Which orbitals give the best lower bound from a few operators: 6 electrons in 5 orbitals of aminocarbene with its C–N bond stretched to 3.20 Å

Aminocarbene (CH₃N, SMILES [CH]N), with its C–N bond stretched from 1.30 to 3.20 Å. Bond lengths in Å: N–H5 1.01. We keep 6 electrons in 5 localized RHF/cc-pVDZ orbitals, and freeze the other 10. Filled in the mean field: 1 = σ(C–N), 2 = σ(N–H5), 3 = p(N). Empty: 4 = σ*(C–N), 5 = σ*(N–H5).

Let a_p and b_p remove an up and a down electron from orbital p, and E_pq = a_p†a_q + b_p†b_q. Then H = Σ h_pq E_pq + ½ Σ (pq|rs) (E_pq E_rs − δ_qr E_ps) is defined by these rounded integrals, with h_pq = h_qp and (pq|rs) = (qp|rs) = (rs|pq). Any others are set to zero. That can drop small repulsion integrals. With that and the rounding, this H is only a model of the active space. Energies are in millihartree.
h11 = −2977, h22 = −3084, h33 = −2910, h44 = −1798, h55 = −2270, h12 = −465, h14 = 627, h15 = −172, h24 = −349, h25 = −442, h45 = −78
(11|11) = 554, (11|22) = 436, (11|33) = 527, (11|44) = 374, (11|55) = 438, (22|22) = 657, (22|33) = 515, (22|44) = 292, (22|55) = 629, (33|33) = 638, (33|44) = 312, (33|55) = 513, (44|44) = 451, (44|55) = 275, (55|55) = 658
(12|12) = 52, (13|13) = 84, (14|14) = 125, (15|15) = 34, (23|23) = 36, (24|24) = 44, (25|25) = 155, (34|34) = 13, (35|35) = 25, (45|45) = 15
(11|12) = 19, (11|14) = −149, (11|15) = 17, (11|24) = 42, (11|25) = 112, (11|45) = 24, (22|12) = 109, (22|14) = −93, (22|15) = 52, (22|24) = 91, (22|25) = 29, (22|45) = 11, (33|12) = 61, (33|14) = −148, (33|15) = 42, (33|24) = 78, (33|25) = 123, (33|45) = 31, (44|12) = −19, (44|14) = 19, (44|15) = 4, (44|24) = −33, (44|25) = 57, (44|45) = 7, (55|12) = 99, (55|14) = −110, (55|15) = 47, (55|24) = 91, (55|25) = 9, (55|45) = 8
(12|14) = −18, (12|15) = 34, (12|24) = 20, (12|25) = 7, (12|45) = −7, (13|23) = 29, (13|34) = −23, (13|35) = 24, (14|15) = −7, (14|24) = −47, (14|25) = −43, (14|45) = −12, (15|24) = 3, (15|25) = 26, (15|45) = −6, (23|35) = 23, (24|25) = 10, (24|45) = 13, (25|45) = 29, (34|35) = −2

E₀ is the lowest energy of this finite-basis H for 6 electrons with total spin 0. ⟨H⟩ is linear in the moments γ_pq = ⟨E_pq⟩ and Γ(pq|rs) = ⟨E_pq E_rs⟩ − δ_qr γ_ps, the spin-free one- and two-electron reduced density matrices (RDMs). As H is real, we can take the state to be real, with γ_pq = γ_qp and Γ(pq|rs) = Γ(rs|pq) = Γ(qp|sr). Minimizing ⟨H⟩ over all values of the moments that meet a chosen set of necessary conditions is a semidefinite program, and gives a lower bound (the variational 2-RDM method, or bootstrap).

Our operators are the excitations E_pq, the triplet excitations M_pq = √6 b_p†a_q, the singlet pairs S_pq = b_q a_p + b_p a_q, the triplet pairs T_pq = √6 a_q a_p, the hole pairs S† and T†, and c_p = √2 a_p and c†. The square roots only clear fractions. Averaging a state over all directions of its spin leaves γ and Γ unchanged, so we always do so, for trial states too. Then γ and Γ determine the averages of our operators' products. Normal ordering gives
⟨S_pq†S_rs⟩ = Γ(pr|qs) + Γ(ps|qr)
⟨T_pq†T_rs⟩ = Γ(pr|qs) − Γ(ps|qr)
For holes, add 2δ_pq w_rs + 2δ_rs w_pq − δ_ps w_rq − δ_rq w_ps to each Γ(pq|rs), where w = δ − γ.

The N-representability conditions that we impose are:
- Sum rules, two for the number of electrons and one for the total spin: Σ γ_pp = 6, Σ_r Γ(pq|rr) = 5γ_pq and Σ_r Γ(pr|rq) = −γ_pq.
- Box bounds: 0 ≤ γ_pp ≤ 2, 0 ≤ Γ(pp|qq) ≤ 4, and any other γ is within ±1 and Γ within ±2.
- ⟨A†A⟩ ≥ 0 for each single operator A above.
- The square O†O has ⟨O†O⟩ ≥ 0 for every real combination O of the operators in a chosen basis, so that their moment matrix ⟨A†B⟩ is positive semidefinite. It has a block for each type of operator, and the constant 1 counts as type E. Complete blocks give the P (S, T), Q (S†, T†) and G (E, M) conditions.

This H is small enough to diagonalize, so we do that first. To make a trial state, we take the main kets of the exact lowest state, and optimize and round their amplitudes. This trial state, which we don't normalize, gives an upper bound. In its kets, pq creates the singlet pair a_p†b_q† + a_q†b_p†, and pp creates a_p†b_p†.
ψ = 100|11 22 34⟩ + 33|13 22 44⟩ − 27|11 23 44⟩ − 9|11 34 55⟩ − 5|11 22 35⟩ + 3|11 23 55⟩ + 3|11 25 34⟩ − 3|13 22 45⟩ − 3|13 44 55⟩ − |15 23 44⟩ − |22 34 55⟩ − |22 35 44⟩
Its energy is U ≈ −10641.287. The orbitals hold 1.91, 1.92, 1.00, 1.15 and 0.02 electrons. By the gap we mean U minus the lower bound, and by a gain or loss a rise or fall of the lower bound. We also solve with complete blocks beforehand, and use that bound and E₀ to judge our progress and decide when to stop.

We start with these operators in the basis:
Complete blocks: M
The bound is then −11066.

A complete block is the same condition in any orbitals, but a few operators are not, and nor are the box bounds. We add up to 22 operators in these orbitals, and then start again in delocalized orbitals that span the same space. To set that budget, we made a first run in each set of orbitals, not shown here. Each could go past 14 operators while its gap was still large, but had to stop once it had 26 or more. They added 23 and 22 respectively. We took the smallest number, but at least 14. At each step we look for single operators or small groups that would rule out the current minimizer, and shortlist them, mainly by cheap estimates that use ψ. We try each candidate by solving again, and keep the one that raises the bound most per operator. Those that we show or work through are picked afterwards: the winner, and a sample that favours large gains and violations. Choices are made before rounding, and ties or very near ties are broken arbitrarily. Gains, losses and computed bounds follow from the rounded gaps, so a very small gain or loss shows as zero. Moments, matrix entries, weights and other diagnostics are each rounded from unrounded values, so they can disagree in the last digits, or show as zero when small. Numbers are computed in floating point unless they are called proved. Proved bounds are rounded outwards, and the windows between them come from the printed numbers. By the minimizer we mean the optimal moments, taken near their analytic centre if they aren't unique.

Step 1. The gap is 425. We try 22 candidates, and show 10.
(a) The minimizer has γ55 = 1.15 (0.02 in ψ) and Γ(12|55) = −1.51 (0.00 in ψ; coefficient 198 in ⟨H⟩, counting every term with this moment). For A = T25† and B = T15†,
⟨A†A⟩ = 6 − 3γ22 − 3γ55 + Γ(22|55) − Γ(25|52) = 0.19
⟨A†B⟩ = −3γ12 + Γ(12|55) − Γ(15|52) = −2.95, ⟨B†B⟩ = 6 − 3γ11 − 3γ55 + Γ(11|55) − Γ(15|51) = 0.81
So O = A + 0.9B has ⟨O†O⟩ = −4.5, against less than 0.01 in ψ.
Adding T15† and T25† gains 82.
(b) The minimizer has Γ(14|44) = −0.69 (−0.28 in ψ; coefficient 38 in ⟨H⟩), Γ(11|44) = 0.89 (2.11 in ψ), γ14 = −0.01 (−0.28 in ψ; coefficient 1254 in ⟨H⟩), γ11 = 1.27, γ44 = 1.17, Γ(14|41) = −0.44 and Γ(44|44) = 0.34. For O = S14† + S44†,
⟨O†O⟩ = [2 − γ11 − γ44 + Γ(11|44) + Γ(14|41)] + [4 − 4γ44 + 2Γ(44|44)] + 2[2Γ(14|44) − 2γ14] = 0.01 + 0.00 − 2.72 = −2.71, against 0.02 in ψ.
Adding S14† and S44† gains 169.
(c) The minimizer has Γ(15|24) = −2 (0.02 in ψ; coefficient 6 in ⟨H⟩) and γ55 = 1.15 (0.02 in ψ). For A = T45† and B = T12†,
⟨A†A⟩ = 6 − 3γ44 − 3γ55 + Γ(44|55) − Γ(45|54) = 0.41
⟨A†B⟩ = Γ(14|25) − Γ(15|24) = 3.81, ⟨B†B⟩ = 6 − 3γ11 − 3γ22 + Γ(11|22) − Γ(12|21) = 1.37
So O = A − 0.9B has ⟨O†O⟩ = −5.3, against 2.6 in ψ.
Adding T12† and T45† gains 122.
Gains from other candidates: E14, E25 and E52 → 156; E15 and E42 → 122; E25, E41 and E52 → 151; S11† and S44† → 91; T24, T25 and T45 → 105; T14† and T24† → 50; T24† and T25† → 101.
We keep S14† and S44†.

The dual solution is a certificate: it writes ⟨H⟩ as the bound plus nonnegative terms, such as weighted squares. A term's slack is its value in ψ, so the slacks add up to the gap and show where the bound, or ψ, falls short. In a tight certificate, an operator's square can therefore have a large weight only if the operator nearly annihilates ψ. A certificate's split into squares isn't unique, so squares that we quote in different places can come from different splits. In tables, O combines the new operators, and perhaps some already in the basis, so that its square has a negative average at the minimizer.

Step 2. The gap is 255.6. We try 22 candidates, and show 10.
Terms with most slack, taking at most one from each block: the square of M32 − 0.96 M35 − 0.3 M23 + 0.22 M53 + … with weight 35 has 93.
The off-diagonal moments that lower the minimizer's energy most, relative to ψ, are Γ(12|55) = −0.98 (0.00 in ψ; coefficient 198 in ⟨H⟩), Γ(11|25) = −0.55 (0.10 in ψ; coefficient 224 in ⟨H⟩), Γ(25|33) = −0.53 (0.05 in ψ; coefficient 246 in ⟨H⟩) and Γ(14|25) = 1.51 (−0.01 in ψ; coefficient −86 in ⟨H⟩).
add | O | ⟨O†O⟩ | in ψ | gain
E15, E42 | E15 + 0.8 E42 | −1.5 | 0.57 | 45.0
S11†, S22†, S33† | S33† + 0.9 S11† + 0.9 S44† + 0.8 S22† | −4.7 | 0.04 | 65.7
S24† | S24† − 0.6 S44† | −0.67 | 0.010 | 42.5
S25† | S25† − 0.8 S14† | −0.60 | 0.075 | 38.1
S45† | S14† + 0.5 S44† + 0.2 S45† | −0.069 | 0.067 | 5.0
T12†, T45† | T12† − 0.8 T45† | −2.5 | 1.6 | 34.2
T14†, T24† | T14† − T24† | −2.5 | 0.02 | 13.2
T15†, T25† | T25† + 0.9 T15† | −2.6 | <0.01 | 27.9
T24†, T25† | T24† − 0.9 T25† | −2.7 | 0.21 | 43.4
T24†, T25†, T45† | T24† − 0.9 T25† + 0.5 T45† | −4.5 | 1.5 | 56.2
We keep S24†, which puts a singlet pair into σ(N–H5) and σ*(C–N). Since S24† puts an electron into the nearly full σ(N–H5), it nearly annihilates ψ, and its square averages to only 0.0083 there. The new certificate has S24† in the square of S14† + 0.55 S44† − 0.44 S24†, with weight 101, and its cross terms with S24† supply −89 of the coefficient −94 of Γ(14|42) in ⟨H⟩.

Step 3. The gap is 213.1. We try 22 candidates, and show 6.
add | O | ⟨O†O⟩ | in ψ | gain
E15, E42 | E15 + 0.7 E42 | −0.89 | 0.44 | 26.1
S11†, S33† | S33† + 0.9 S11† + 0.6 S44† | −1.6 | 0.01 | 29.2
S22†, S33† | S33† − 0.7 S14† + 0.6 S22† | −1.0 | 0.01 | 22.3
S25† | S25† − 0.6 S24† | −0.24 | 0.057 | 25.8
S25†, S33† | S25† + S33† | −0.85 | 0.064 | 49.4
T15†, T25† | T25† + 0.9 T15† | −2.4 | <0.01 | 28.8
We keep S25†, which puts a singlet pair into σ(N–H5) and σ*(N–H5).

Step 4. The gap is 187.3. We try 22 candidates, and show 8.
Slack in each block or other part of the certificate, leaving out any that rounds to zero: M 175, S† 12.
Terms with most slack: the square of M35 − 0.74 M32 + 0.23 M31 + 0.21 M34 + … with weight 37 has 49; the square of S25† − 0.46 S14† − 0.22 S24† − 0.12 S44† with weight 168 has 12.
Off the diagonal, the energy is lowered most by Γ(25|33) = −0.58 (0.05 in ψ; coefficient 246 in ⟨H⟩), γ12 = 0.19 (0.07 in ψ; coefficient −930 in ⟨H⟩), Γ(11|25) = −0.26 (0.10 in ψ; coefficient 224 in ⟨H⟩) and Γ(25|25) = −0.66 (−0.17 in ψ; coefficient 155 in ⟨H⟩).
add | O | ⟨O†O⟩ | in ψ | gain
E14, E25, E52 | E25 − 0.9 E14 + 0.6 E52 | −0.81 | 0.62 | 23.4
S22, S25, S55 | S55 − 0.9 S25 + 0.4 S22 | −1.0 | 0.30 | 26.5
S11† | S11† + 0.8 S44† | −0.35 | 0.011 | 11.1
S11†, S33† | S33† + 0.8 S11† | −0.87 | <0.001 | 39.9
S33† | S33† − 0.8 S14† | −0.51 | 0.001 | 23.6
S45† | S25† + 0.3 S45† | −0.063 | 0.0026 | 7.0
S55† | S25† − 0.2 S55† | −0.10 | 0.26 | 8.3
T13†, T23†, T35† | T23† − 0.9 T13† − 0.5 T35† | −1.6 | 0.70 | 17.1
We keep S33†, which puts a singlet pair into p(N). The new certificate has S33† in the square of S14† − 0.89 S33† − 0.8 S25† + 0.2 S24† + …, with weight 32.

Step 5. The gap is 163.7. We try 22 candidates, and show 7.
(a) The minimizer has Γ(25|55) = 0.23 (0.00 in ψ; coefficient 18 in ⟨H⟩), Γ(25|25) = −0.65 (−0.17 in ψ; coefficient 155 in ⟨H⟩), Γ(22|22) = 1.29, Γ(22|25) = −0.05, Γ(22|55) = 0.05, Γ(25|52) = −0.05 and Γ(55|55) = 0.24. For O = S55 − 0.9 S25 + 0.4 S22,
⟨O†O⟩ = 2Γ(55|55) + 0.81[Γ(22|55) + Γ(25|52)] + 0.32Γ(22|22) − 3.6Γ(25|55) + 1.6Γ(25|25) − 1.44Γ(22|25) = 0.48 + 0.00 + 0.41 − 0.83 − 1.04 + 0.07 = −0.91, against 0.30 in ψ.
Adding S22, S25 and S55 gains 25.2.
(b) The minimizer has γ33 = 1.39 (1.00 in ψ), Γ(14|14) = −0.28 (0.00 in ψ; coefficient 125 in ⟨H⟩), Γ(13|13) = −0.18 (0.00 in ψ; coefficient 84 in ⟨H⟩), γ11 = 1.69, γ44 = 0.95, Γ(11|11) = 1.50, Γ(33|33) = 0.80, Γ(34|34) = −0.07 and Γ(44|44) = 0.18. For O = S11† + 0.9 S33† + 0.7 S44†,
⟨O†O⟩ = [4 − 4γ11 + 2Γ(11|11)] + 0.81[4 − 4γ33 + 2Γ(33|33)] + 0.49[4 − 4γ44 + 2Γ(44|44)] + 3.6Γ(13|13) + 2.8Γ(14|14) + 2.52Γ(34|34) = 0.24 + 0.03 + 0.27 − 0.65 − 0.78 − 0.18 = −1.07, against 0.01 in ψ.
Adding S11† gains 16.3.
Gains from other candidates: E14, E25 and E52 → 20.2; S11†, S22† and S55† → 42.6; S15† → 11.6; T24, T25 and T45 → 10.6; T15† and T25† → 8.6.
We keep S11†, which puts a singlet pair into σ(C–N). Since S11† puts an electron into the nearly full σ(C–N), it nearly annihilates ψ, and its square averages to only 0.0007 there. The new certificate has S11† in the square of S25† + 0.91 S11† + 0.58 S44† + 0.49 S33† + …, with weight 34, and its cross terms with S11† supply 61 of the coefficient 84 of Γ(13|13) in ⟨H⟩.

Steps 6 to 15, showing only what we keep:
step | gap | add | O | ⟨O†O⟩ | in ψ | gain
6 | 147.4 | S15† | S25† + 0.8 S15† | −0.26 | 0.006 | 20.7
7 | 126.7 | S22†, S55† | S22† + 0.7 S11† + 0.5 S44† + 0.5 S55† | −0.80 | 0.65 | 19.7
8 | 107.0 | S12† | S12† + 0.9 S33† + 0.6 S11† | −0.21 | 0.001 | 11.2
9 | 95.8 | E14, E25, E44, E52 | E25 − 0.8 E14 − 0.6 E44 + 0.5 E52 | −1.2 | 0.59 | 45.7
10 | 50.1 | E41 | E25 − 0.8 E14 − 0.5 E41 − 0.5 E44 + 0.3 E52 | −0.26 | 0.20 | 10.9
11 | 39.2 | E33 | E25 + 0.6 E33 − 0.6 E44 + 0.3 E52 | −0.26 | 0.15 | 8.8
12 | 30.4 | E42 | E14 + 0.8 E44 − 0.5 E25 + 0.5 E41 − 0.4 E42 − 0.3 E33 | −0.048 | 0.033 | 3.8
13 | 26.58 | S45† | S25† − 0.5 S22† + 0.3 S45† − 0.1 S55† | −0.040 | 0.025 | 3.64
14 | 22.94 | E22, E24, E55 | E55 − 0.9 E44 + 0.7 E24 − 0.4 E41 + 0.4 E42 + 0.3 E22 | −0.19 | 0.032 | 6.25
15 | 16.69 | E12 | E12 + E55 + 0.6 E22 − 0.6 E33 − 0.6 E44 | −0.067 | 0.049 | 2.02

With 22 operators added, the bound is −10655.96 and the gap is 14.67.

The sum-of-squares certificate for the conditions that we chose, rounded to rational numbers and verified in exact arithmetic, proves E₀ ≥ −10655.96. These are some of its main squares:
weight | operator | slack
70 | M14 + 0.46 M24 − 0.38 M44 + 0.26 M11 + … | 0.9
55 | E44 − 0.88 E24 − 0.8 E55 − 0.49 E12 + … | 1.0
47 | M34 + 0.35 M31 − 0.27 M32 − 0.09 M35 + … | 0.2
The operator M14 − 0.3 M44 puts an electron into the combination of orbitals φ1 − 0.3φ4 (where φ_p is orbital p), which already holds 2.00 electrons. So its square averages to only 0.0057 in ψ, against 0.28 for M14 alone.
To see why M34 and M31 go together, note that M34|13 22 44⟩ = −M31|11 22 34⟩. These kets have amplitudes 33 and 100 in ψ, so they cancel in M34 + 0.33 M31. Its square averages to 0.20 in ψ, against 0.46 for M34 alone.

With the trial state, we have proved −10655.96 ≤ E₀ ≤ −10641.28, a window of 14.68. Our earlier diagonalization gave E₀ ≈ −10642.00, so the lower bound is off by 13.96 and the upper by 0.72.

Now take delocalized orbitals. In terms of the first set of orbitals χ, they are:
1 = σ(C–N) + σ(N–H5) ≈ 0.72χ1 + 0.69χ2
2 = σ(C–N) − σ(N–H5) ≈ 0.69χ1 − 0.72χ2
3 = p(N) ≈ χ3
4 = σ*(C–N) ≈ χ4 − 0.07χ5
5 = σ*(N–H5) ≈ 0.07χ4 + χ5
The integrals are rounded afresh, so E₀ may change a little:
h11 = −3493, h22 = −2568, h33 = −2910, h44 = −1789, h55 = −2278, h12 = 72, h14 = 242, h15 = −414, h24 = 669, h25 = 248, h45 = −43
(11|11) = 695, (11|22) = 472, (11|33) = 582, (11|44) = 315, (11|55) = 629, (22|22) = 444, (22|33) = 460, (22|44) = 348, (22|55) = 442, (33|33) = 638, (33|44) = 308, (33|55) = 516, (44|44) = 447, (44|55) = 278, (55|55) = 657
(12|12) = 88, (13|13) = 90, (14|14) = 42, (15|15) = 115, (23|23) = 29, (24|24) = 127, (25|25) = 74, (34|34) = 14, (35|35) = 25, (45|45) = 17
(11|12) = −72, (11|14) = −49, (11|15) = 100, (11|24) = −157, (11|25) = −22, (11|45) = −12, (22|12) = 16, (22|14) = −43, (22|15) = 41, (22|24) = −101, (22|25) = −52, (22|45) = 17, (33|12) = 4, (33|14) = −61, (33|15) = 111, (33|24) = −154, (33|25) = −71, (33|45) = 16, (44|12) = 40, (44|14) = −12, (44|15) = 39, (44|24) = 41, (44|25) = −31, (44|45) = 18, (55|12) = −98, (55|14) = −19, (55|15) = 41, (55|24) = −145, (55|25) = 12, (55|45) = −17
(12|14) = −38, (12|15) = 12, (12|24) = 2, (12|25) = −43, (12|45) = 17, (13|23) = 23, (13|34) = −18, (13|35) = 32, (14|15) = −25, (14|24) = 43, (14|25) = 23, (15|24) = −23, (15|25) = −63, (15|45) = 16, (23|34) = −16, (24|25) = 26, (24|45) = −2, (25|45) = −30, (34|35) = −2

As before, we first diagonalize H, solve with complete blocks, and make a trial state:
ψ = 200|11 22 34⟩ + 86|11 23 44⟩ + 13|13 22 44⟩ − 11|11 34 55⟩ − 10|22 34 55⟩ − 9|12 34 55⟩ − 7|11 25 34⟩ + 5|11 22 35⟩ − 5|11 23 55⟩ − 5|13 22 45⟩ − 5|23 44 55⟩ − 4|13 44 55⟩ − 3|11 24 35⟩ + 3|15 22 34⟩ − 2|13 24 55⟩ − 2|13 25 44⟩
Its energy is U ≈ −10642.369. The orbitals hold 1.99, 1.84, 1.00, 1.16 and 0.02 electrons, each rounded separately.

With the same starting basis, the bound is −11008.

Step 1. The gap is 366. We try 22 candidates, and show 7.
add | O | ⟨O†O⟩ | in ψ | gain
S24, S44 | S24 + 0.9 S44 | −1.7 | 0.22 | 83
S24†, S25† | S24† − 0.9 S25† | −1.0 | 0.13 | 36
S24†, S44† | S24† + S44† | −3.1 | <0.01 | 146
T12†, T45† | T12† + 0.9 T45† | −3.9 | 2.1 | 40
T14†, T25† | T14† + 0.9 T25† | −2.6 | 0.46 | 34
T24†, T25† | T24† − 0.8 T25† | −2.4 | 0.37 | 51
T24†, T45† | T24† − 0.8 T45† | −3.3 | 1.7 | 65
We keep S24† and S44†.

Step 2. The gap is 220.3. We try 22 candidates, and show 10.
Slack by part: single operators 3, M 217.
Off the diagonal, the energy is lowered most by Γ(11|24) = −0.26 (−0.71 in ψ; coefficient −314 in ⟨H⟩), Γ(12|55) = 0.54 (0.02 in ψ; coefficient −196 in ⟨H⟩) and Γ(15|33) = −0.41 (0.04 in ψ; coefficient 222 in ⟨H⟩).
add | O | ⟨O†O⟩ | in ψ | gain
S22, S24, S44 | S44 + 0.9 S24 + 0.4 S22 | −1.0 | 0.17 | 29.8
S11†, S22†, S33† | S33† + 0.7 S11† + 0.5 S22† | −1.3 | 0.01 | 62.9
S11†, S33† | S33† + 0.7 S11† | −0.80 | 0.005 | 37.5
S11†, S33†, S55† | S33† + 0.8 S11† + 0.3 S55† | −1.2 | 0.27 | 50.0
S14† | S14† + 0.9 S24† + 0.7 S44† | −0.81 | 0.003 | 16.2
S14†, S33† | S33† − 0.8 S14† − 0.7 S24† | −1.1 | <0.01 | 34.3
S15† | S15† − 0.7 S24† | −0.21 | 0.010 | 14.0
S22† | S22† + 0.9 S44† | −0.41 | 0.015 | 17.4
S25† | S25† − 0.7 S24† | −0.30 | 0.15 | 10.0
T24†, T45† | T24† − 0.5 T45† | −0.78 | 0.72 | 14.3
We keep S11†, S22† and S33†. The new certificate has S22† in the square of S24† + 0.87 S44† + 0.71 S11† + 0.66 S22† + …, with weight 36, and its cross terms with S22† supply 83 of the coefficient 127 of Γ(24|24) in ⟨H⟩.

Step 3. The gap is 157.4. We try 22 candidates, and show 9.
Terms with most slack: the square of M15 − 0.84 M25 + 0.51 M14 − 0.43 M44 + … with weight 40 has 68.
(a) The minimizer has Γ(25|25) = −0.45 (−0.09 in ψ; coefficient 74 in ⟨H⟩) and Γ(24|24) = −0.24 (0.00 in ψ; coefficient 127 in ⟨H⟩). For A = S22†, B = S11†, C = S44† and D = S55†,
⟨A†A⟩ = 4 − 4γ22 + 2Γ(22|22) = 0.53
⟨A†B⟩ = 2Γ(12|12) = −0.14, ⟨B†B⟩ = 4 − 4γ11 + 2Γ(11|11) = 0.34
⟨A†C⟩ = 2Γ(24|24) = −0.47, ⟨B†C⟩ = 2Γ(14|14) = −0.12, ⟨C†C⟩ = 4 − 4γ44 + 2Γ(44|44) = 0.88
⟨A†D⟩ = 2Γ(25|25) = −0.91, ⟨B†D⟩ = 2Γ(15|15) = −0.67, ⟨C†D⟩ = 2Γ(45|45) = −0.08, ⟨D†D⟩ = 4 − 4γ55 + 2Γ(55|55) = 2.86
So O = A + 0.8B + 0.5C + 0.5D has ⟨O†O⟩ = −0.59, against 0.66 in ψ.
Adding S55† gains 18.1.
(b) The minimizer has γ33 = 1.28 (1.00 in ψ) and Γ(25|33) = 0.63 (−0.04 in ψ; coefficient −142 in ⟨H⟩). For A = T13†, B = T23† and C = T35†,
⟨A†A⟩ = 6 − 3γ11 − 3γ33 + Γ(11|33) − Γ(13|31) = 0
⟨A†B⟩ = −3γ12 + Γ(12|33) − Γ(13|32) = 0.14, ⟨B†B⟩ = 6 − 3γ22 − 3γ33 + Γ(22|33) − Γ(23|32) = 0.23
⟨A†C⟩ = 3γ15 + Γ(13|35) − Γ(15|33) = 0.87, ⟨B†C⟩ = 3γ25 + Γ(23|35) − Γ(25|33) = −1.15, ⟨C†C⟩ = 6 − 3γ33 − 3γ55 + Γ(33|55) − Γ(35|53) = 1.51
So O = A − B − 0.8C has ⟨O†O⟩ = −2.3, against 1.8 in ψ.
Adding T13†, T23† and T35† gains 19.0.
Gains from other candidates: E15, E42 and E44 → 18.0; E25, E33 and E44 → 12.7; E25 and E41 → 5.6; S15, S25 and S55 → 22.3; S14† → 14.3; S45† → 3.8; T15† and T24† → 12.3.
We keep S55†, which puts a singlet pair into σ*(N–H5).

Step 4. The gap is 139.3. We try 23 candidates, and show 8.
(a) The minimizer has Γ(11|44) = 1.64 (2.29 in ψ) and Γ(22|44) = 1.20 (1.99 in ψ). For A = S14†, B = S24† and C = S44†,
⟨A†A⟩ = 2 − γ11 − γ44 + Γ(11|44) + Γ(14|41) = 0.06
⟨A†B⟩ = −γ12 + Γ(12|44) + Γ(14|42) = −0.16, ⟨B†B⟩ = 2 − γ22 − γ44 + Γ(22|44) + Γ(24|42) = 0.16
⟨A†C⟩ = −2γ14 + 2Γ(14|44) = −0.32, ⟨B†C⟩ = −2γ24 + 2Γ(24|44) = −0.34, ⟨C†C⟩ = 4 − 4γ44 + 2Γ(44|44) = 0.82
So O = A + 0.9B + 0.6C has ⟨O†O⟩ = −0.55, against 0.002 in ψ.
Adding S14† gains 14.8.
(b) The minimizer has γ33 = 1.25 (1.00 in ψ) and Γ(25|33) = 0.63 (−0.04 in ψ; coefficient −142 in ⟨H⟩). For A = T23†, B = T13† and C = T35†,
⟨A†A⟩ = 6 − 3γ22 − 3γ33 + Γ(22|33) − Γ(23|32) = 0.12
⟨A†B⟩ = −3γ12 + Γ(12|33) − Γ(13|32) = 0.12, ⟨B†B⟩ = 6 − 3γ11 − 3γ33 + Γ(11|33) − Γ(13|31) = 0
⟨A†C⟩ = 3γ25 + Γ(23|35) − Γ(25|33) = −1.14, ⟨B†C⟩ = 3γ15 + Γ(13|35) − Γ(15|33) = 0.88, ⟨C†C⟩ = 6 − 3γ33 − 3γ55 + Γ(33|55) − Γ(35|53) = 1.68
So O = A − 0.9B + 0.8C has ⟨O†O⟩ = −2.1, against 1.8 in ψ.
Adding T13†, T23† and T35† gains 21.6.
Gains from other candidates: E25, E33 and E41 → 17.8; S15, S25 and S55 → 21.4; S12† → 15.6; S25† → 16.9; T23†, T34† and T35† → 10.6; T24† and T25† → 12.7.
We keep S25†, which puts a singlet pair into σ(C–N) − σ(N–H5) and σ*(N–H5). The new certificate has S25† in the square of S24† − 0.64 S25† − 0.6 S11† − 0.3 S33† + …, with weight 73.

Step 5. The gap is 122.4. We try 22 candidates.
Slack by part: single operators 3, M 105, S† 14.
Off the diagonal, the energy is lowered most by Γ(15|33) = −0.35 (0.04 in ψ; coefficient 222 in ⟨H⟩), Γ(25|33) = 0.48 (−0.04 in ψ; coefficient −142 in ⟨H⟩), Γ(24|33) = −0.20 (−0.36 in ψ; coefficient −308 in ⟨H⟩) and Γ(11|24) = −0.56 (−0.71 in ψ; coefficient −314 in ⟨H⟩).
As a check, we then solve for each operator not yet in block S†, with these gains: S12† → 10.2; S13† → 0.0; S14† → 11.5; S15† → 8.3; S23† → 0.0; S34† → 0.0; S35† → 0.0; S45† → 4.7.
The best of these is also the best of our candidates. We keep S14†, which puts a singlet pair into σ(C–N) + σ(N–H5) and σ*(C–N). The new certificate has S14† in the square of S14† + 0.46 S25† + 0.42 S44† − 0.09 S11† + …, with weight 43, and its cross terms with S14† supply −15 of the coefficient −98 of Γ(11|14) in ⟨H⟩.

Step 6. The gap is 110.9. We try 22 candidates, and show 9.
Terms with most slack: the square of M15 − 0.75 M25 − 0.59 M44 + 0.54 M14 + … with weight 40 has 36; the square of S24† − 0.97 S11† − 0.88 S25† − 0.62 S22† + … with weight 37 has 13.
(a) The minimizer has Γ(11|22) = 3.23 (3.65 in ψ) and Γ(13|23) = −0.11 (0.00 in ψ; coefficient 46 in ⟨H⟩). For A = S12†, B = S33† and C = S55†,
⟨A†A⟩ = 2 − γ11 − γ22 + Γ(11|22) + Γ(12|21) = 0.06
⟨A†B⟩ = 2Γ(13|23) = −0.22, ⟨B†B⟩ = 4 − 4γ33 + 2Γ(33|33) = 0.27
⟨A†C⟩ = 2Γ(15|25) = 0.51, ⟨B†C⟩ = 2Γ(35|35) = −0.08, ⟨C†C⟩ = 4 − 4γ55 + 2Γ(55|55) = 3.39
So O = A + 0.5B − 0.1C has ⟨O†O⟩ = −0.15, against 0.016 in ψ.
Adding S12† gains 7.3.
(b) The minimizer has Γ(22|44) = 1.47 (1.99 in ψ), Γ(24|44) = −0.41 (−0.36 in ψ; coefficient 82 in ⟨H⟩), Γ(22|22) = 1.50, Γ(22|24) = −0.26, Γ(24|24) = −0.14, Γ(24|42) = −0.63 and Γ(44|44) = 0.33. For O = S44 + 0.9 S24 + 0.2 S22,
⟨O†O⟩ = 2Γ(44|44) + 0.81[Γ(22|44) + Γ(24|42)] + 0.08Γ(22|22) + 3.6Γ(24|44) + 0.8Γ(24|24) + 0.72Γ(22|24) = 0.66 + 0.68 + 0.12 − 1.48 − 0.11 − 0.19 = −0.32, against 0.023 in ψ.
Adding S22, S24 and S44 gains 7.5.
(c) The minimizer has γ55 = 0.22 (0.02 in ψ) and Γ(12|55) = 0.18 (0.02 in ψ; coefficient −196 in ⟨H⟩). For A = S15† and B = S25†,
⟨A†A⟩ = 2 − γ11 − γ55 + Γ(11|55) + Γ(15|51) = 0
⟨A†B⟩ = −γ12 + Γ(12|55) + Γ(15|52) = 0.15, ⟨B†B⟩ = 2 − γ22 − γ55 + Γ(22|55) + Γ(25|52) = 0.17
So O = A − 0.6B has ⟨O†O⟩ = −0.12, against 0.038 in ψ.
Adding S15† gains 11.5.
Gains from other candidates: E15, E42 and E44 → 12.8; S45† → 4.5; T13†, T23† and T35† → 15.1; T14† and T24† → 1.3; T23† and T35† → 4.8; T24† and T25† → 3.0.
We keep S15†, which puts a singlet pair into σ(C–N) + σ(N–H5) and σ*(N–H5). Note that S15†|13 22 44⟩ = S25†|11 23 44⟩. These kets have amplitudes 13 and 86 in ψ, so they cancel in S15† − 0.15 S25†. Its square averages to 0.0034 in ψ, against 0.0061 for S15† alone. The new certificate has S15† in the square of S15† − 0.22 S25† + 0.07 S44† + 0.07 S24† + …, with weight 277, and its cross terms with S15† supply −123 of the coefficient −126 of Γ(15|52) in ⟨H⟩.

Steps 7 to 15, showing only what we keep:
step | gap | add | O | ⟨O†O⟩ | in ψ | gain
7 | 99.4 | E15, E24, E42, E44 | E15 − 0.6 E24 − 0.6 E42 − 0.6 E44 | −0.94 | 0.10 | 31.7
8 | 67.7 | S12† | S12† + 0.7 S33† + 0.4 S44† | −0.27 | 0.006 | 12.8
9 | 54.9 | E25 | E25 + 0.6 E24 + 0.4 E44 | −0.28 | 0.12 | 9.4
10 | 45.5 | E12, E33 | E12 + 0.4 E44 − 0.3 E33 | −0.12 | 0.043 | 17.1
11 | 28.37 | E55 | E12 − 0.8 E55 + 0.5 E24 + 0.2 E44 | −0.080 | 0.019 | 5.85
12 | 22.52 | E11 | E12 − E55 − 0.5 E11 + 0.5 E44 + 0.4 E33 | −0.075 | 0.031 | 3.71
13 | 18.81 | 1 | E12 − E55 − 0.8 E11 + 0.3 E44 + 1.3 | −0.034 | 0.013 | 3.18
14 | 15.63 | E52 | E25 − 0.2 E33 + 0.14 E11 + 0.1 E52 | −0.013 | 0.011 | 2.31
15 | 13.32 | E51 | E15 − 0.7 E25 − 0.1 E42 + 0.1 E51 − 0.1 E52 − 0.06 E11 | −0.014 | 0.0066 | 2.01

With 22 operators added, the bound is −10653.68 and the gap is 11.31.

The sum-of-squares certificate for the conditions that we chose, rounded to rational numbers and verified in exact arithmetic, proves E₀ ≥ −10653.69. These are some of its main squares:
weight | operator | slack
160 | M15 − 0.2 M25 − 0.14 M33 − 0.13 M11 + … | 1.6
93 | M11 + 0.76 M22 + 0.44 M25 + 0.44 M44 + … | 0.5
47 | M34 + 0.42 M32 + 0.09 M31 − 0.03 M35 + … | 0.3
Note that M34|11 23 44⟩ = −M32|11 22 34⟩. These kets have amplitudes 86 and 200 in ψ, so they cancel in M34 + 0.43 M32. Its square averages to 0.015 in ψ, against 0.48 for M34 alone.

With the trial state, we have proved −10653.69 ≤ E₀ ≤ −10642.36, a window of 11.33. Our earlier diagonalization gave E₀ ≈ −10642.67, so the lower bound is off by 11.02 and the upper by 0.31.

Each set of orbitals has its own trial state, and complete blocks would leave them gaps of 2.684 and 2.188. So to compare them, we give how far each gap is above that:
operators added, at most | localized orbitals | delocalized orbitals
0 | 422 | 364
4 | 184.6 | 218.1
9 | 104.3 | 97.2
13 | 93.1 | 65.5
18 | 20.26 | 20.33
22 | 11.99 | 9.12